Order of two Bloch levels at X in a tetragonal lattice with space group P4₂

A particle in the infinite continuum has H = −∇² + V, with

V = −0.1 C₁ − 0.2 C₂ + 0.1 C₃ + 0.3 C₄
C₁ = cos x + cos y
C₂ = sin 2z
C₃ = cos x sin z − cos y sin z
C₄ = sin x sin y sin z

The coordinates are the phases bᵢ·r of the cell's reciprocal basis, so ∇² = ∂x² + ∂y² + 0.25∂z², with energies in units of ħ²b₁²/2m. Reciprocal vectors G = (h, j, l) have integer entries, and |G|² = h² + j² + 0.25l².

At Bloch vector k = (1/2, 0, 0), sector A is odd under (x, y, z) → (−x, −y, z). Sector B is even under (−x, −y, z). Bound their lowest levels, E_A and E_B, and Δ = E_B − E_A.

Bounds are rounded outwards (lower ones down, upper ones up), and each term in a sum's upper bound is rounded up. Percentages and bounds on Δ come from the printed numbers.

Term by term V ≥ −(0.1×2 + 0.2×1 + 0.1×2 + 0.3×1) = −0.9, and subdividing the cell proves V ≥ v = −0.495.

Sector A has symmetrized waves of kinetic energy 0.25, 0.5, 0.5, …, of which eleven are needed.

function | kinetic energy t | mean square
f₁ = sin(x/2) | 0.25 | 1/2
f₂ = sin(x/2) sin z | 0.5 | 1/4
f₃ = sin(x/2 + y) | 1.25 | 1/2
f₄ = sin(x/2) sin 2z | 1.25 | 1/4
f₅ = sin(x/2 − y) | 1.25 | 1/2
f₆ = sin(x/2 + y) sin z | 1.5 | 1/4
f₇ = sin(x/2 − y) sin z | 1.5 | 1/4
f₈ = sin(3x/2) | 2.25 | 1/2
f₉ = sin(3x/2) sin z | 2.5 | 1/4
f₁₀ = sin(3x/2 + y) sin z | 3.5 | 1/4
f₁₁ = sin(3x/2 − y) sin z | 3.5 | 1/4

C₁f₁ = −(1/2) f₁ + (1/2) f₃ + (1/2) f₅ + (1/2) f₈
C₂f₁ = f₄
C₃f₁ = −(1/2) f₂ − (1/2) f₆ − (1/2) f₇ + (1/2) f₉
C₄f₁ = (1/4) f₆ − (1/4) f₇ − (1/4) f₁₀ + (1/4) f₁₁
Vf₁ = 0.05 f₁ − 0.05 f₂ − 0.05 f₃ − 0.2 f₄ − 0.05 f₅ + 0.025 f₆ − 0.125 f₇ − 0.05 f₈ + 0.05 f₉ − 0.075 f₁₀ + 0.075 f₁₁

So f₁ has energy θ = 0.25 + 0.05 = 0.3, and squared couplings (after normalization) w₂ = 0.05²/2 = 0.00125, w₃ = 0.05² = 0.0025, w₄ = 0.2²/2 = 0.02, w₅ = 0.05² = 0.0025, w₆ = 0.025²/2 = 0.0003125, w₇ = 0.125²/2 = 0.0078125, w₈ = 0.05² = 0.0025, w₉ = 0.05²/2 = 0.00125, w₁₀ = 0.075²/2 = 0.0028125 and w₁₁ = 0.075²/2 = 0.0028125. W = V − v is nonnegative with mean 0.545 in f₁, so Cauchy–Schwarz gives W ≥ |Wf₁⟩⟨Wf₁|/⟨f₁, Wf₁⟩ (Aronszajn). This rank-one term lifts the lowest level of −∇² + v from −0.245 to at least E, for any E between that and the next level, 0.005, at which Σ w/(t + v − E) ≤ 0.545²/(E + 0.245) − 0.545. At E = 0 the left side is 0.00125/0.005 + 0.025/0.755 + 0.008125/1.005 + 0.0025/1.755 + 0.00125/2.005 + 0.005625/3.005 ≤ 0.250 + 0.034 + 0.009 + 0.002 + 0.001 + 0.002 = 0.298 and the right is at least 0.667, so E_A ≥ 0. V averages 0.05 in f₄, so f₁ + u f₄ has energy (0.3 − 0.2 u + 0.65 u²)/(1 + 0.5 u²), and u = 0.2 gives E_A ≤ 0.29.

Sector B starts at t = 0.25, 0.5, 0.5, …, of which eleven are needed.

function | t | mean square
g₁ = cos(x/2) | 0.25 | 1/2
g₂ = cos(x/2) sin z | 0.5 | 1/4
g₃ = cos(x/2 + y) | 1.25 | 1/2
g₄ = cos(x/2) sin 2z | 1.25 | 1/4
g₅ = cos(x/2 − y) | 1.25 | 1/2
g₆ = cos(x/2 + y) sin z | 1.5 | 1/4
g₇ = cos(x/2 − y) sin z | 1.5 | 1/4
g₈ = cos(3x/2) | 2.25 | 1/2
g₉ = cos(3x/2) sin z | 2.5 | 1/4
g₁₀ = cos(3x/2 + y) sin z | 3.5 | 1/4
g₁₁ = cos(3x/2 − y) sin z | 3.5 | 1/4

C₁g₁ = (1/2) g₁ + (1/2) g₃ + (1/2) g₅ + (1/2) g₈
C₂g₁ = g₄
C₃g₁ = (1/2) g₂ − (1/2) g₆ − (1/2) g₇ + (1/2) g₉
C₄g₁ = −(1/4) g₆ + (1/4) g₇ − (1/4) g₁₀ + (1/4) g₁₁
Vg₁ = −0.05 g₁ + 0.05 g₂ − 0.05 g₃ − 0.2 g₄ − 0.05 g₅ − 0.125 g₆ + 0.025 g₇ − 0.05 g₈ + 0.05 g₉ − 0.075 g₁₀ + 0.075 g₁₁

Here θ = 0.25 − 0.05 = 0.2, and w₂ = 0.05²/2 = 0.00125, w₃ = 0.05² = 0.0025, w₄ = 0.2²/2 = 0.02, w₅ = 0.05² = 0.0025, w₆ = 0.125²/2 = 0.0078125, w₇ = 0.025²/2 = 0.0003125, w₈ = 0.05² = 0.0025, w₉ = 0.05²/2 = 0.00125, w₁₀ = 0.075²/2 = 0.0028125 and w₁₁ = 0.075²/2 = 0.0028125. Now W has mean 0.445, and E = 0 lies between −0.245 and 0.005. The sum is 0.00125/0.005 + 0.025/0.755 + 0.008125/1.005 + 0.0025/1.755 + 0.00125/2.005 + 0.005625/3.005 ≤ 0.250 + 0.034 + 0.009 + 0.002 + 0.001 + 0.002 = 0.298, against 0.445²/0.245 − 0.445 ≥ 0.363, so E_B ≥ 0. V averages −0.05 in g₄, so g₁ + u g₄ has energy (0.2 − 0.2 u + 0.6 u²)/(1 + 0.5 u²), and u = 0.2 gives E_B ≤ 0.19.

So far −0.29 ≤ Δ ≤ 0.19, which leaves the order open. Now let P project on a sector's n functions of least kinetic energy, listed above or not. Ritz's upper bound ignores the rest. Schur's lower bound keeps the couplings to them, but lowers V to −0.495 among them. Aronszajn's lowers W = V + 0.495 ≥ 0 to WP(PWP)⁻¹PW, and also bounds the second level, which Temple's inequality needs.

sector | n | Ritz (upper) | Schur | Aronszajn | Temple | (upper − best lower)/splitting | time
A | 1 | 0.30 | 0.00 | 0.00 | no bound | 314% | 14 ms
A | 3 | 0.295 | 0.228 | 0.235 | −0.045 | 63% | 4 ms
A | 7 | 0.269 | 0.251 | 0.252 | 0.149 | 18% | 4 ms
A | 16 | 0.2597 | 0.2567 | 0.2568 | 0.2174 | 3.0% | 9 ms
A | 40 | 0.257289 | 0.257224 | 0.257225 | 0.255619 | 0.067% | 14 ms
A | 95 | 0.25723109 | 0.25723057 | 0.25723057 | 0.25720557 | 0.00054% | 35 ms
B | 1 | 0.20 | −0.01 | 0.00 | no bound | 209% | 5 ms
B | 3 | 0.195 | 0.141 | 0.147 | −0.127 | 50% | 4 ms
B | 7 | 0.171 | 0.157 | 0.158 | 0.055 | 14% | 8 ms
B | 16 | 0.1646 | 0.1610 | 0.1611 | 0.1118 | 3.7% | 12 ms
B | 40 | 0.161671 | 0.161617 | 0.161618 | 0.160217 | 0.055% | 17 ms
B | 95 | 0.16162353 | 0.16162279 | 0.16162280 | 0.16158708 | 0.00076% | 41 ms

Hence −0.09560829 ≤ Δ ≤ −0.09560704, and B is lower. Among all the levels at this k (uncertified), E_A is band 2 and E_B is band 1.

First-order perturbation theory gives Δ = −0.1. Second order gives 0.3 − 0.00125/0.25 − 0.025/1 − 0.008125/1.25 − 0.0025/2 − 0.00125/2.25 − 0.005625/3.25 ≈ 0.2600 for A, which is provably too high, by about 2.9% of |Δ|. For B it gives 0.2 − 0.00125/0.25 − 0.025/1 − 0.008125/1.25 − 0.0025/2 − 0.00125/2.25 − 0.005625/3.25 ≈ 0.1600, which is provably too low, by about 1.7% of |Δ|.

Against E_B ≈ 0.16162, at n = 7 the Ritz value, 0.17099, is 0.00937 too high and the Schur bound, 0.15764, is 0.00398 too low. The omitted part of the state has mean kinetic energy 1.9 and mean potential −0.02 (uncertified), where the bound assumes −0.495. Giving every omitted function the least of their kinetic energies, 1.5, makes the Schur bound 0.14954, which multiplies its error by 3.0. Using the floor −0.9 instead makes the Schur bound 0.14908, which multiplies its error by 3.2.